A local average in the hard-core lattice gas on a two-dimensional net with coordination 3 and 4

The infinite net has sites A, B, C and D in each cell (x,y). The bonds are A–B, A–C, A–D(0,−1), B–C(−1,0), B–D, B–D(−1,−1), C–D and their translates, where a bare letter means cell 0. Each site holds n = 0 or 1 particles. The Boltzmann weight has a factor (1 − nᵢnⱼ) for each bond and (1/2)^nᵢ for each site. Bound ⟨nᵢ⟩ on site D, averaged over the lattice's symmetries, in any periodic Gibbs state.

Bounds are rounded outwards (lower ones down, upper ones up), and the gaps between them come from the printed numbers.

Averaging over lattice symmetries keeps a state Gibbs. In a Gibbs state any finite set of free sites has Boltzmann probabilities given its boundary (the Dobrushin–Lanford–Ruelle equations), but the boundary's distribution is unknown. So any quantity's average lies between its least and greatest conditional mean, and terms that average to zero by symmetry may be added to it first. The tables give these conditional means, with one boundary state for each distinct row of means, and in each ⟨X⟩ is the wanted average. Boundary states that break an exclusion, or leave the free sites no allowed state, cannot occur and are left out.

Let site 0 = B be free, with the boundary 1 = A, 2 = C(−1,0), 3 = D, 4 = D(−1,−1). Take X = n₀ and Y = (n₃ + n₄)/2. By symmetry ⟨X⟩ = ⟨Y⟩.
boundary | odds 0:1 | X | Y | X − (X − Y) | X − (1/4)(X − Y)
0000 | 2:1 | 1/3 | 0 | 0 | 1/4
0001 | 1:0 | 0 | 1/2 | 0.500 | 0.125
0011 | 1:0 | 0 | 1 | 1.000 | 1/4
0100 | 1:0 | 0 | 0 | 0 | 0
X − (X − Y) is least at 0000 and 0100, so ⟨X⟩ ≥ 0. X − (1/4)(X − Y) is greatest at 0000 and 0011, so ⟨X⟩ ≤ 1/4.

Let sites 0 = D(−1,−1) and 1 = B be free, with the boundary 2 = A(−1,0), 3 = B(−1,−1), 4 = C(−1,−1), 5 = A, 6 = C(−1,0), 7 = D. Take X = (n₀ + n₁)/2 and Y = (n₃ + n₇)/2. By symmetry ⟨X⟩ = ⟨Y⟩.
boundary | odds 00:01:10 | X | Y | X − (X − Y) | X − (1/7)(X − Y)
000000 | 2:1:1 | 1/4 | 0 | 0 | 3/14
000001 | 2:0:1 | 1/6 | 1/2 | 0.500 | 3/14
000010 | 2:0:1 | 1/6 | 0 | 0 | 0.143
001001 | 1:0:0 | 0 | 1/2 | 0.500 | 0.071
001010 | 1:0:0 | 0 | 0 | 0 | 0
010001 | 1:0:0 | 0 | 1 | 1.000 | 0.143
X − (X − Y) is least at 000000, 000010 and 001010, so ⟨X⟩ ≥ 0. X − (1/7)(X − Y) is greatest at 000000 and 000001, so ⟨X⟩ ≤ 3/14.

Using every such identity gives a linear program for the boundary states' probabilities. Each row below adds one set of free sites, which replaces any that it contains. Gaps are relative to |⟨nᵢ⟩|, which is 0.164 at the last row's midpoint.
region added | unknowns | ⟨nᵢ⟩ ≥ | ⟨nᵢ⟩ ≤ | gap | time
each single site | 16 | 0.111 | 0.250 | 85% | 0.01 s
A, C | 14 | 0.124 | 0.226 | 62% | <0.01 s
A, B | 28 | 0.136 | 0.196 | 37% | 0.01 s
D(−1,−1), B | 54 | 0.136 | 0.176 | 24% | 0.03 s
A, B, C | 50 | 0.148 | 0.176 | 17% | 0.02 s
A, B, D | 88 | 0.149 | 0.176 | 16% | 0.04 s
A, B, C, B(1,0) | 100 | 0.152 | 0.169 | 10% | 0.04 s
A, C, A(1,0), B(1,0), C(1,0) | 121 | 0.152 | 0.169 | 10% | 0.05 s
A, B, C, D, A(0,1), C(0,1) | 108 | 0.1574 | 0.1666 | 5.6% | 0.05 s
A, B, C, D, A(0,1), C(0,1), B(1,1) | 114 | 0.1613 | 0.1664 | 3.1% | 0.05 s

In row 10, the range is [0.0898, 0.3334] from one region and its own symmetries alone, [0.1600, 0.1711] with identities between single sites and [0.1612, 0.1665] with those between pairs. The largest shifts, in total variation, that each neighbour alone can cause in a site's distribution sum to as much as 4×1/3 ≈ 1.33, so Dobrushin's criterion does not apply. With the weight (1/2)^(nᵢ) changed to w^(nᵢ), row 10 gives [0.1051, 0.1057] at w = 1/5, [0.1362, 0.1382] at w = 1/3, [0.1788, 0.1879] at w = 2/3 and [0.1895, 0.2024] at w = 4/5.